Handy–Bessis bounds for the well x⁶ + 8x⁴ + 0.5x²

A particle on the whole line has H = ½p² + V, with V = x⁶ + 8x⁴ + 0.5x² and ħ = m = 1. Bound the lowest level, E₀.

Bounds, including derived ones, are rounded outwards (lower ones down, upper ones up). Widths come from the printed numbers.

The lowest state has no node, so μₜ = ∫xᵗψ dx are the moments of a positive measure. For a test function h, (H − E)h = R with
  R = −0.5h″ + (x⁶ + 8x⁴ + 0.5x² − E)h.
At E = E₀, ∫Rψ dx = 0. Taking h = xᵗ for even t gives
  μₜ₊₆ + 8μₜ₊₄ + 0.5μₜ₊₂ − Eμₜ − 0.5t(t − 1)μₜ₋₂ = 0
With μ₀ = 1, in terms of E, μ₂ and μ₄,
  μ₆ = E − 0.5μ₂ − 8μ₄
  μ₈ = 1 − 8E + 4μ₂ + Eμ₂ + 63.5μ₄
  μ₁₀ = −8 + 63.5E − 25.75μ₂ − 8Eμ₂ − 504μ₄ + Eμ₄
  μ₁₂ = 63.5 − 504E + E² + 204μ₂ + 63Eμ₂ + 4015.25μ₄ − 16Eμ₄
  μ₁₄ = −504 + 4029.25E − 16E² − 1633.125μ₂ − 496Eμ₂ + E²μ₂ − 32094μ₄ + 191Eμ₄

Their Hankel matrix must be positive. For instance,
  μ₂μ₆ − μ₄² = Eμ₂ − 0.5μ₂² − 8μ₂μ₄ − μ₄² ≥ 0
  μ₄μ₈ − μ₆² = −E² + Eμ₂ + μ₄ + 8Eμ₄ − 0.25μ₂² − 4μ₂μ₄ + Eμ₂μ₄ − 0.5μ₄² ≥ 0
Where that fails, some h has R > 0, which the integral above forbids at E₀. At E = 1.2,
  h = x⁴ − 2.5x² + 2
  h″ = 12x² − 5
  R = x¹⁰ + 5.5x⁸ − 17.5x⁶ + 13.55x⁴ − 2x² + 0.1
R is positive, with minimum 0.017 at x ≈ ±0.297. As h > 0 too, the local energy E + R/h exceeds E, and E₀ > 1.2 (Barta).
At E = 1.6,
  h = x⁶ − 5x⁴ + 9x² − 5.67
  h″ = 30x⁴ − 60x² + 18
  R = x¹² + 3x¹⁰ − 30.5x⁸ + 62.23x⁶ − 47.86x⁴ + 12.765x² + 0.072
R is positive, with minimum 0.072 at x = 0. Here h changes sign at x ≈ ±1.25. Kept only where h < 0, so that hR < 0, the test function is a trial state of energy below E, so E₀ < 1.6.
The table has the best bounds found as more moments are used, each with an exactly checked h. Diagonalization guides the search for E. The interval's width is relative to the first excitation energy, E₁ − E₀ ≈ 3.66.

moments up to | largest parity block | E₀ | width | seconds
x⁶ | 2 | ≥ −0.1 | — | 0.02
x⁸ | 3 | ≥ −0.1 | — | 0.03
x¹⁰ | 3 | ≥ 1.24 | — | 0.03
x¹² | 4 | [1.24, 1.57] | 0.090 | 0.04
x¹⁴ | 4 | [1.29, 1.54] | 0.068 | 0.04
x¹⁶ | 5 | [1.405, 1.54] | 0.037 | 0.04
x²⁰ | 6 | [1.4341, 1.4402] | 0.0017 | 0.04
x²⁴ | 7 | [1.4347, 1.43638] | 4.6×10⁻⁴ | 0.05
x²⁸ | 8 | [1.435952, 1.436022] | 1.9×10⁻⁵ | 0.06
x³² | 9 | [1.4359927, 1.436012] | 5.3×10⁻⁶ | 0.08
x⁴⁰ | 11 | [1.43599636, 1.43599655] | 5.2×10⁻⁸ | 0.1

Any positive factor may multiply both the measure and the test function, which changes the recursion. With moments up to x¹², and factors scaled to the diagonalized state's size:

factor | E₀ | width
exp(−0.8x²) | [1.36, 1.69] | 0.090
exp(−2x²) | [1.37, 1.464] | 0.026
exp(−5x²) | [−1.2, 1.84] | 0.83
exp(−x⁴) | ≤ 2.6 | —
exp(−3x⁴) | ≤ 1.82 | —
exp(−6x⁴) | ≤ 2.1 | —

With the factor exp(−2x²),
  R = −0.5h″ + 4xh′ + (x⁶ + 8x⁴ − 7.5x² + 2 − E)h
  μₜ₊₆ + 8μₜ₊₄ − 7.5μₜ₊₂ + [2(2t + 1) − E]μₜ − 0.5t(t − 1)μₜ₋₂ = 0
At E = 1.35,
  h = x⁶ − 6x⁴ + 8x² + 12.6
  h′ = 6x⁵ − 24x³ + 16x
  h″ = 30x⁴ − 72x² + 16
  R = x¹² + 2x¹⁰ − 47.5x⁸ + 146.25x⁶ − 74.1x⁴ + 10.7x² + 0.19
R is positive, with minimum 0.19 at x = 0. Also h > 0, so E₀ > 1.35.
At E = 1.49,
  h = x⁴ − 0.9x² − 1.7
  h′ = 4x³ − 1.8x
  h″ = 12x² − 1.8
  R = x¹⁰ + 7.1x⁸ − 16.4x⁶ + 9.66x⁴ − 0.909x² + 0.033
R is positive, with minimum 0.0096 at x ≈ ±0.233. Here h changes sign at x ≈ ±1.35, so E₀ < 1.49.

moments up to | E₀ with this factor | width | seconds
x⁶ | ≥ 0.3 | — | 0.02
x⁸ | [1.18, 2.4] | 0.33 | 0.02
x¹⁰ | [1.18, 1.474] | 0.080 | 0.02
x¹² | [1.37, 1.464] | 0.026 | 0.03
x¹⁴ | [1.4337, 1.464] | 0.0083 | 0.03
x¹⁶ | [1.4337, 1.4383] | 0.0013 | 0.03
x²⁰ | [1.43594, 1.43640] | 1.3×10⁻⁴ | 0.04
x²⁴ | [1.435960, 1.4360001] | 1.1×10⁻⁵ | 0.05
x²⁸ | [1.4359959, 1.4359986] | 7.4×10⁻⁷ | 0.06
x³² | [1.43599643, 1.43599657] | 3.8×10⁻⁸ | 0.07

Together, these bounds put E₀ in [1.43599643, 1.43599655].

Perturbation theory about the oscillator 8x², whose lowest state is exp(−2x²), multiplies that state by 1 + h₁ + h₂ + …, with
  h₁ = (819x² − 828x⁴ − 64x⁶)/1536
  h₂ = (1807515x² + 4645890x⁴ − 8528400x⁶ + 6654240x⁸ + 1096704x¹⁰ + 40960x¹²)/47185920
Its partial sums, of the terms as rounded, compare with the best bounds on E₀ as follows.

order | energy term | sum | (sum − nearer bound)/(E₁ − E₀)
0 and 1 | 751/512 ≈ 1.46680 | 1.46680 | 0.0084
2 | ≈ −0.03831 | 1.42849 | −0.0021
3 | ≈ 0.02165 | 1.45014 | 0.0039
4 | ≈ −0.04676 | 1.40338 | −0.0089
5 | ≈ 0.13021 | 1.53359 | 0.027
6 | ≈ −0.46419 | 1.06940 | −0.10

Let E* be the lowest level for odd states. With test functions x exp(−2x²) h,
  R = −0.5h″ + (4x − x⁻¹)h′ + (x⁶ + 8x⁴ − 7.5x² + 6 − E)h
  μₜ₊₆ + 8μₜ₊₄ − 7.5μₜ₊₂ + [2(2t + 3) − E]μₜ − 0.5t(t + 1)μₜ₋₂ = 0
  μ₆ = −6 + E + 7.5μ₂ − 8μ₄
  μ₈ = 51 − 8E − 74μ₂ + Eμ₂ + 71.5μ₄
  μ₁₀ = −453 + 71.5E + 658.25μ₂ − 8Eμ₂ − 654μ₄ + Eμ₄
At E = 4.95,
  h = x⁶ − 4x⁴ + 2.2x² + 6.5
  h′ = 6x⁵ − 16x³ + 4.4x
  h″ = 30x⁴ − 48x² + 4.4
  R = x¹² + 4x¹⁰ − 37.3x⁸ + 79.15x⁶ − 53.7x⁴ + 11.16x² + 0.225
R is positive, with minimum 0.081 at x ≈ ±0.716. Also h > 0, so E* > 4.95.
At E = 5.3,
  h = x⁴ − 0.45x² − 1.8
  h′ = 4x³ − 0.9x
  h″ = 12x² − 0.9
  R = x¹⁰ + 7.55x⁸ − 12.9x⁶ + 5.675x⁴ − 0.415x² + 0.09
R is positive, with minimum 0.082 at x ≈ ±0.206. Here h changes sign at x ≈ ±1.26, so E* < 5.3.
Moments up to x³² put E* in [5.09548820, 5.0954889], and E* − E₀ in [3.65949165, 3.65949247].